Hydrogen in a spherical cavity: Temple and Lehmann bounds

In atomic units, H = −½∇² − 1/r acts in the 3D continuum region r < 5, with ψ = 0 at r = 5. Enclose E, the second level with ℓ = 1. Levels are counted within that sector.

Bounds, including intermediate ones, are rounded outwards (lower ones down, upper ones up). Gaps and percentages come from the printed numbers.

If E < ρ ≤ E₃, the third level, then (H − E)(H − ρ) ≥ 0. That gives Temple's E ≥ ⟨H⟩ − variance/(ρ − ⟨H⟩) whenever ⟨H⟩ < ρ. Removing the wall at r = 5 lowers every level, to the Coulomb level n = 1 + 3 = 4, so E₃ ≥ −1²/(2·4²) = −0.03125. A share 0.23 of the kinetic energy holds −1/r above its level n = 2, −0.125/0.23. The other 0.77 sees the empty cavity, whose third level exceeds 2.377, so E₃ ≥ 0.77·2.377 − 0.125/0.23 ≥ 1.286. The tangent 1/r ≤ (5/8)/r² + 2/5 turns the empty cavity's Bessel order 3/2 into 1. That function's third positive zero exceeds 10.173, so E₃ ≥ 10.173²/50 − 2/5 ≥ 1.669. Rounding down, take ρ = 1.6.

Put r = 5x and write the radial function as r f(x). On 0 < x < 1,
  Hf = [−x f″ − 4f′ − 10f]/(50x).
The measure is x⁴ dx, and f needs f(1) = 0. The first three basis functions are
  f₁ = 1 − x,  Hf₁ = −(3/25)/x + 1/5
  f₂ = x − x²,  Hf₂ = −(2/25)/x + (1/5)x
  f₃ = x² − x³,  Hf₃ = −1/5 + (4/25)x + (1/5)x²
i, j | ⟨fᵢ, fⱼ⟩ | ⟨fᵢ, Hfⱼ⟩ | ⟨Hfᵢ, Hfⱼ⟩
1, 1 | 1/105 | 1/1500 | 1/1250
1, 2 | 1/168 | 2/2625 | 2/1875
2, 2 | 1/252 | 19/21000 | 19/13125
1, 3 | 1/252 | 1/1400 | 317/262500
2, 3 | 1/360 | 11/12600 | 881/525000
3, 3 | 1/495 | 11/12600 | 79/39375

The 2×2 secular equation 625ε² − 580ε + 6 = 0 has roots 0.010463 and 0.91754 (rounded up), so E ≤ 0.91754. Lehmann's vector, which maximizes the Temple bound, is near
  f = 6f₁ − f₂ = 6 − 7x + x²,
  Hf = −(16/25)/x + 6/5 − (1/5)x,
with ⟨H⟩ = 993/17350 ≈ 0.05723 and variance 0.06008. Subtracting 0.06008/1.543 ≈ 0.03894 gives E ≥ 0.0182.
The 3×3 secular equation 2500ε³ − 7875ε² + 4380ε − 33 = 0 has roots 0.0076390, 0.71060 and 2.4318 (rounded up), so E ≤ 0.71060. Lehmann's vector is near
  f = 6f₁ − 16f₂ + 9f₃ = 6 − 22x + 25x² − 9x³,
  Hf = (14/25)/x − 3/5 − (44/25)x + (9/5)x²,
with ⟨H⟩ = 3993/5600 ≈ 0.7130 and variance 0.01581. Subtracting 0.01581/0.887 ≈ 0.0178 gives E ≥ 0.6952.

More polynomials close the gap, which is given relative to Δ = E₃ − E ≈ 1.12:
functions | Ritz upper | Temple with Ritz's vector | Lehmann lower | gap/Δ | seconds
2 | 0.92 | −0.49 | 0.01 | 0.81 | 0.002
3 | 0.711 | 0.691 | 0.696 | 0.013 | 0.003
4 | 0.710 | 0.682 | 0.698 | 0.011 | 0.003
5 | 0.707726 | 0.707441 | 0.707643 | 7.4e-5 | 0.006
7 | 0.70771844 | 0.70771700 | 0.70771798 | 4.1e-7 | 0.006
9 | 0.70771841585 | 0.70771841386 | 0.70771841521 | 5.7e-10 | 0.01

The lower bound that each floor gives, with three functions (the last is min Hψ/ψ for a polynomial with two nodes):
floor | ρ | Lehmann
free atom | −0.03125 | no bound
shared kinetic energy | 1.286 | 0.6888
inverse-square tangent | 1.669 | 0.6979
local energy | 1.83 | 0.6998
At ρ = 1.6, raising the lower bound from 0.696 to 0.70771841521 closes 78% of the 3-function gap.

Local-energy bounds on the same level with ∂ψ/∂r = −σψ at r = 5:
σ | lower | upper
0 | 0.2597 | 0.2598
0.2 | 0.3065 | 0.3066
2 | 0.5458 | 0.5459
∞ (ψ = 0) | 0.7077 | 0.7078